An electron outside a neutral metal sphere

The sphere has radius a = 30 and charge 0, and the electron has ℓ = 2. At height z, with the centrifugal term included, v = 0.25/z − 0.25/(z + 60) − 18/(z + 30)². In atomic units H = −½ d²/dz² + V on the continuum z > 0, with a hard wall at 0 and V = −v. Enclose E, the lowest level.

Bounds are rounded outwards (lower ones down, upper ones up). Gaps and percentages come from the printed numbers.

Near 0, v ≈ 0.25/z − 29/1200, and far out v ≈ −3/(z + 30)² + 13500/(z + 30)⁴.

The positive function ψ = z (z + 24)^(−2.4) exp(−0.15z) has
  Hψ/ψ = V − 0.01125 + 0.25/z − 0.46/(z + 24) − 4.08/(z + 24)².
Interval arithmetic shows that this exceeds −0.0136 everywhere, so by Barta's theorem E does too.
Some values, each from the unrounded v:
z | z·v | V | Hψ/ψ
0.2 | 0.245 | −1.23 | −0.0133
0.7 | 0.234 | −0.334 | −0.0133
2 | 0.207 | −0.103 | −0.0134
3 | 0.189 | −0.0628 | −0.0134
5 | 0.157 | −0.0315 | −0.0134
7 | 0.132 | −0.0188 | −0.0135
10 | 0.102 | −0.0102 | −0.0135
20 | 0.0435 | −0.00218 | −0.0135
30 | 0.0167 | −5.56e-4 | −0.0134

Temple's E ≥ ⟨H⟩ − variance/(ρ − ⟨H⟩) needs a floor ρ under all but one level. Counting nodes in a staircase below V gives ρ = −0.0001. The trial φ = z exp(−0.25z) has Hφ = z (−0.03125)exp(−0.25z) + (V + 0.25/z)φ, so ⟨H⟩ ≈ 0.03125 − 0.04446 = −0.01321, the first term being kinetic, with variance 7.00e-6. Subtracting 7.00e-6/0.0131 gives E ≥ −0.01375.

Lehmann's and Ritz's bounds from z (1 + (α − 0.25)z)exp(−αz), with a geometric sequence of α chosen afresh in each row. The moments (uncertified) are Ritz's, and the variance is that of the mixture with the highest Temple bound. Gaps are relative to the binding at the best upper bound.
functions | first α | ratio | ⟨z⟩ | ⟨v⟩ | variance | lower | upper | gap/binding | seconds, given the α
1 | 0.25 | – | 6.00 | 0.0445 | 7.0e-6 | −0.01375 | −0.01321 | 0.040 | 0.01
2 | 0.24 | 1.2 | 6.64 | 0.0397 | 2.6e-7 | −0.013443 | −0.013428 | 0.0011 | 0.01
3 | 0.2 | 1.2 | 6.71 | 0.0397 | 3.0e-9 | −0.01343677 | −0.01343661 | 1.2e-5 | 0.02
5 | 0.2 | 1.2 | 6.71 | 0.0397 | 5.2e-12 | −0.01343663102 | −0.01343663085 | 1.3e-8 | 0.02

So −0.01343663102 ≤ E ≤ −0.01343663085. Half of the variance comes from z < 8.6 with one function, and from z < 32 with 5. Relative to the binding energy, the earlier lower bound falls short of the best upper one by 1.2% (Barta). The state is bound by about 366 meV, 0.36 nm above the wall on average.